Densest packings on the close-packed bilayer that avoid given separations

The infinite close-packed bilayer consists of the integer points (x, y, z) with z = 0 or 1 and x − y ≡ z mod 3, with metric R² = x² + xy + y² + 2z². Each site has an occupation n = 0 or 1. Pairs fall into symmetry classes, and no two particles may form a pair of an excluded class.

class | R² | example | pairs per site
1 | 3 | (0,0,0) to (1,1,0), Δz = 0 | 3
1′ | 3 | (0,0,0) to (1,0,1), Δz = ±1 | 3/2
2 | 6 | (0,0,0) to (0,2,1) | 3/2
3 | 9 | (0,0,0) to (3,0,0), Δz = 0 | 3
3′ | 9 | (0,0,0) to (2,1,1), Δz = ±1 | 3
4 | 12 | (0,0,0) to (2,2,0) | 3
5 | 15 | (0,0,0) to (1,3,1) | 3
6 | 18 | (0,0,0) to (4,0,1) | 3/2

Bound the greatest density θ of this hard-core gas, over all configurations, when the excluded classes are {1, 1′, 2, 3, 3′}, {1, 1′, 2, 3, 3′, 4}, {1, 1′, 2, 3, 3′, 4, 5} or {1, 1′, 2, 3, 3′, 4, 5, 6}.

An inequality that holds in every state of a small cluster can be averaged over all the cluster's symmetry images. That makes it a linear constraint on θ = ⟨n⟩ in any configuration, periodic or not. Below, a, b, c, … are the values on a cluster's sites, in order, and brackets give the classes of their pairs.

Excluding {1, 1′, 2, 3, 3′}.
On the pair a (0,0,0), b (1,1,0) [excluded], ⟨(1−a)(1−b)⟩ = 1 − 2θ ≥ 0. Hence θ ≤ 1/2.
On the equilateral triangle a (0,0,0), b (1,1,0), c (−1,2,0) [all pairs excluded], only one particle fits, so 1 − 3θ ≥ 0. Hence θ ≤ 1/3.
On a (0,0,0), b (1,1,0), c (−1,2,0), d (0,3,0), e (1,0,1), f (−1,1,1), g (2,1,1), k (0,2,1) [all pairs excluded], only one particle fits, so 1 − 8θ ≥ 0. Hence θ ≤ 1/8.
With particles only at (0,0,0), with periods (2,2,0), (−2,4,0) (8-site cell), θ = 1/8 is attained.

Excluding {1, 1′, 2, 3, 3′, 4}.
On a (1,−2,0), b (2,−1,0), c (0,0,0), d (3,0,0), e (−2,1,0), f (1,1,0), g (−1,2,0), k (2,2,0), l (0,3,0), m (2,−2,1), o (0,−1,1), p (3,−1,1), r (1,0,1), s (−1,1,1), t (2,1,1), u (0,2,1), add these lines, whose means follow the arrows:
  a + m − (b + c + d + f + g + k + l + o + p + r + s + t + u) → −11θ
  do + ds + gp + ks + lp − (at + au + gm) − 2em → 0, in a further class 5, with R² = 15
  lo − km → 0, in a further class 6, with R² = 18
  2ek − (ak + al) → 0, in a further class 7, with R² = 21
  ko − lm → 0, in a further class 7′, with R² = 21
Over 37 allowed states the least sum is −1, so 1 − 11θ ≥ 0. Hence θ ≤ 1/11.
With particles only where 3x + 2y − z ≡ 0 mod 11 (22-site cell), θ = 1/11 is attained.

Excluding {1, 1′, 2, 3, 3′, 4, 5}.
On a (1,−2,0), b (−1,−1,0), c (2,−1,0), d (0,0,0), e (3,0,0), f (−2,1,0), g (1,1,0), k (−1,2,0), l (2,2,0), m (−3,3,0), o (0,3,0), p (2,−2,1), r (0,−1,1), s (3,−1,1), t (−2,0,1), u (1,0,1), v (−1,1,1), w (2,1,1), β (−3,2,1), γ (0,2,1), ζ (−2,3,1), η (1,3,1), add:
  −(m + η) − 2(a + b + e + f + o + p + s + t + w + ζ) − 4(c + d + g + k + r + u + v + γ) → −54θ
  2(cζ + or) − 2(aβ + lp) → 0, in class 6
  cm + lm + rη + βη − 2(fl + wβ) → 0, in class 7
Over 78 allowed states the least sum is −4, so 2 − 27θ ≥ 0. Hence θ ≤ 2/27.
With particles only at (0,0,0), (4,0,1), (5,4,1), (0,5,1), with periods (9,0,0), (0,9,0) (54-site cell), θ = 2/27 is attained.

Excluding {1, 1′, 2, 3, 3′, 4, 5, 6}.
On a (4,−2,0), b (2,−1,0), c (0,0,0), d (3,0,0), e (−2,1,0), f (1,1,0), g (−1,2,0), k (2,2,0), l (0,3,0), m (2,−2,1), o (0,−1,1), p (3,−1,1), r (1,0,1), s (−1,1,1), t (2,1,1), u (0,2,1), v (1,3,1), add:
  a + e − 2(b + c + d + f + g + k + l + m + o + p + r + s + t + u + v) → −28θ
  2(mv + ov) − (ag + al + de + ek) → 0, in class 7
  2(ko + lm) − (as + av + ep + ev) → 0, in class 7′
Over 32 allowed states the least sum is −2, so 1 − 14θ ≥ 0. Hence θ ≤ 1/14.
With particles only where 4x − y ≡ 0 mod 21 (14-site cell), θ = 1/14 is attained.

excluded classes | sites in the largest cluster that the bound uses | upper bound | packing's density | gap relative to that density
{1, 1′, 2, 3, 3′} | 8 | 1/8 | 1/8 | 0
{1, 1′, 2, 3, 3′, 4} | 16 | 1/11 | 1/11 | 0
{1, 1′, 2, 3, 3′, 4, 5} | 22 | 2/27 | 2/27 | 0
{1, 1′, 2, 3, 3′, 4, 5, 6} | 17 | 1/14 | 1/14 | 0